Hydrogen in a spherical cavity: Temple and Lehmann bounds

In atomic units, H = −½∇² − 1/r acts in the 3D continuum region r < 8, with ψ = 0 at r = 8. Enclose E, the lowest level with ℓ = 1. Levels are counted within that sector.

Bounds, including intermediate ones, are rounded outwards (lower ones down, upper ones up). Gaps and percentages come from the printed numbers.

If E < ρ ≤ E₂, the second level, then (H − E)(H − ρ) ≥ 0. That gives Temple's E ≥ ⟨H⟩ − variance/(ρ − ⟨H⟩) whenever ⟨H⟩ < ρ. Removing the wall at r = 8 lowers every level, to the Coulomb level n = 1 + 2 = 3, so E₂ ≥ −1²/(2·3²) ≥ −0.05556. A share 0.52 of the kinetic energy holds −1/r above its level n = 2, −0.125/0.52. The other 0.48 sees the empty cavity, whose second level exceeds 0.4662, so E₂ ≥ 0.48·0.4662 − 0.125/0.52 ≥ −0.01661. The tangent 1/r ≤ 1/r² + 1/4 turns the empty cavity's Bessel order 3/2 into 1/2. That function's second positive zero exceeds 6.283, so E₂ ≥ 6.283²/128 − 1/4 ≥ 0.05840. Rounding down, take ρ = 0.05.

Put r = 8x and write the radial function as r f(x). On 0 < x < 1,
  Hf = [−x f″ − 4f′ − 16f]/(128x).
The measure is x⁴ dx, and f needs f(1) = 0. The first three basis functions are
  f₁ = 1 − x,  Hf₁ = −(3/32)/x + 1/8
  f₂ = x − x²,  Hf₂ = −(1/32)/x − 3/64 + (1/8)x
  f₃ = x² − x³,  Hf₃ = −5/64 + (1/64)x + (1/8)x²
i, j | ⟨fᵢ, fⱼ⟩ | ⟨fᵢ, Hfⱼ⟩ | ⟨Hfᵢ, Hfⱼ⟩
1, 1 | 1/105 | −1/1920 | 1/5120
1, 2 | 1/168 | −1/6720 | 23/122880
2, 2 | 1/252 | 1/13440 | 23/107520
1, 3 | 1/252 | 0 | 163/860160
2, 3 | 1/360 | 5/32256 | 103/430080
3, 3 | 1/495 | 17/80640 | 73/258048

Alone, f₁ has ⟨H⟩ = −7/128 ≈ −0.05469 and variance 0.017517. Subtracting 0.017517/0.10469 ≈ 0.16732 gives E ≥ −0.223.
The 2×2 secular equation 1280ε² − 224ε − 33 = 0 has roots −0.095359 and 0.27036 (rounded up), so E ≤ −0.095359. Lehmann's vector, which maximizes the Temple bound, is near
  f = 3f₁ − 2f₂ = 3 − 5x + 2x²,
  Hf = −(7/32)/x + 15/32 − (1/4)x,
with ⟨H⟩ = −105/1216 ≈ −0.086349 and variance 0.0047252. Subtracting 0.0047252/0.13635 ≈ 0.034655 gives E ≥ −0.1211.
The 3×3 secular equation 262144ε³ − 239616ε² + 8448ε + 3729 = 0 has roots −0.10345, 0.16043 and 0.85710 (rounded up), so E ≤ −0.10345. Lehmann's vector is near
  f = 7f₁ − 11f₂ + 5f₃ = 7 − 18x + 16x² − 5x³,
  Hf = −(5/16)/x + 1 − (83/64)x + (5/8)x²,
with ⟨H⟩ = −2387/23456 ≈ −0.10177 and variance 0.001412. Subtracting 0.001412/0.1518 ≈ 0.00930 gives E ≥ −0.11107.

More polynomials close the gap, which is given relative to Δ = E₂ − E ≈ 0.262:
functions | Ritz upper | Temple with Ritz's vector | Lehmann lower | gap/Δ | seconds
1 | −0.05 | −0.23 | −0.23 | 0.69 | 0.001
2 | −0.095 | −0.149 | −0.120 | 0.095 | 0.002
3 | −0.1034 | −0.1166 | −0.1108 | 0.028 | 0.003
4 | −0.10439 | −0.10588 | −0.10532 | 0.0035 | 0.003
6 | −0.1044500 | −0.1044534 | −0.1044518 | 6.9e-6 | 0.006
8 | −0.10445006639 | −0.10445006801 | −0.10445006714 | 2.9e-9 | 0.008

The lower bound that each floor gives, with three functions (the last is min Hψ/ψ for a polynomial with one node):
floor | ρ | Lehmann
free atom | −0.05556 | −0.12868
shared kinetic energy | −0.01661 | −0.11701
inverse-square tangent | 0.0584 | −0.11030
local energy | 0.157 | −0.10562
At ρ = 0.05, raising the lower bound from −0.1108 to −0.10445006714 closes 86% of the 3-function gap.

The sector's lowest level of H + g/r is concave in g, with slope ⟨1/r⟩. Local-energy bounds put it above −0.0744 at g = 0.1, above −0.1359 at g = −0.1 and below −0.1044 at g = 0. The two chords give 0.300 ≤ ⟨1/r⟩ ≤ 0.315. By the virial theorem the mean pressure on the wall is P = (2E + ⟨1/r⟩)/(2048π), so 0.0000141 ≤ P ≤ 0.0000165.